A strict-correlation bound on the ground state of seven electrons hopping on 8 sites of a triangular lattice

A finite lattice model has seven spin-½ electrons, at most two per site. Along two unit vectors at 60°, the sites are A (1,0), B (0,1), C (1,1), D (0,2), E (1,2), F (2,2), G (0,3), H (1,3):

   A
  B C
   D E F
    G H

The softened Coulomb pair energy 180/(r + 2) is rounded to w = 60, 48, 45, 39, 36 at squared distances r² = 1, 3, 4, 7, 9. A pair on one site has w = 90. A uniform field, adding 12 per unit of the first coordinate, gives the rounded site energies v = A 12, B 0, C 12, D 0, E 12, F 24, G 0, H 12. With n_i counting the particles on site i, the Hamiltonian is Ĥ = T + Σ v_i n_i + W, where W is the total repulsion and T hops with amplitude −t = −20 along the bonds AB, AC, BC, BD, CD, CE, DE, DG, EF, EG, EH, FH, GH. E₀ is its lowest eigenvalue.

Bounds are rounded outwards (lower ones down, upper ones up). Gaps come from the printed numbers.

The pair energies are
   A  B  C  D  E  F  G  H
A 90 60 60 48 45 39 39 36
B    90 60 60 48 39 45 39
C       90 60 60 48 48 45
D          90 60 45 60 48
E             90 60 60 60
F                90 48 60
G                   90 60
H                      90

Upper bounds. Without hopping, the best configuration (list of occupied sites) is AABDFGH, with repulsion 1038 and site energy 60, so E₀ ≤ 1098. A trial vector from diagonalizing 3920 states of least |S_z| gives E₀ ≤ 924.44, with ⟨n⟩ = A 1.35, B 0.94, C 0.42, D 0.82, E 0.41, F 1.05, G 1.13, H 0.88. Gaps are relative to the 173.56 that hopping gains.

Lower bounds. For any potential u, Ĥ = (T + Σ (v_i + u_i) n_i) + (W − Σ u_i n_i). The first part describes free fermions, and is at least the sum of its lowest filled levels, which are rounded down here. The second is classical, and is at least its minimum over the 1016 configurations.
1. Take u = 0. The filled levels sum to −2·63.37 − 2·31.75 + 2·0.23 + 13.47 = −176.31. The classical minimum is 1038, at AABDFGH. So E₀ ≥ 861.69 (gap 36%).
2. Take u = −v, which leaves bare hopping. The filled levels sum to −2·70.33 − 2·40.49 − 2·9.61 + 5.60 = −235.26. The classical minimum is 1038 + 60 = 1098, at AABDFGH. So E₀ ≥ 862.74 (gap 36%).
3. Take the mean field of the trial occupations, Σ_{j≠i} w_ij ⟨n_j⟩ + 45⟨n_i⟩, rounded and shifted: u = (0, 27, 57, 48, 65, 8, 26, 22). The filled levels sum to −2·25.84 − 2·9.04 + 2·20.92 + 33.98 = 6.06. The classical minimum is 1080 − 227 = 853, at ABCDEFH. So E₀ ≥ 859.06 (gap 38%).
4. Maximize over u, which is Kohn–Sham theory with the strictly correlated functional, and round: u = (6, 0, 15, 21, 27, 0, 21, 3). The filled levels sum to −2·48.45 − 2·23.88 + 2·10.83 + 27.01 = −95.99. The classical minimum is 1038 − 57 = 981, at AABDFGH (tied with AADEFGH, ABCDFGH and ABDEFGH). So E₀ ≥ 885.01 (gap 23%).

Before u is rounded, mixtures of the free ground states and of the classical minima share one density, A 1.00, B 1.00, C 0.49, D 1.00, E 0.51, F 1.00, G 1.00, H 1.00 (uncertified). The determinant of the filled levels is itself a trial state, with energy at most 951.7. The gap of 39.43 has two sources: the trial vector lies 8.11 above step 4's sum of levels and 31.32 above its classical minimum. Eight of the vector's likeliest configurations are
configuration | repulsion W | Σu | W − Σu above its minimum | probability
AABDFGH | 1038 | 57 | 0 | 0.043
ABCDFGH | 1047 | 66 | 0 | 0.040
ABBDFGH | 1059 | 51 | 27 | 0.030
ABCFGGH | 1056 | 66 | 9 | 0.027
ABDFGGH | 1068 | 72 | 15 | 0.022
ABBFGGH | 1065 | 51 | 33 | 0.021
ABDDFGH | 1077 | 72 | 24 | 0.019
ABDEFGH | 1059 | 78 | 0 | 0.019

Changing the hopping, with u optimized anew and each gap relative to that hopping's gain:
t | E₀ ≥, with u = 0 | E₀ ≥, best u | E₀ ≤ | gap
1 | 1047.5 | 1091.21 | 1096.98 | 566%
3 | 1038.0 | 1073.07 | 1088.86 | 173%
10 | 973.9 | 997.88 | 1029.54 | 46%
20 | 861.6 | 885.01 | 924.44 | 23%
30 | 746.0 | 770.85 | 812.84 | 15%
100 | −74.3 | −44.98 | 0.54 | 4.1%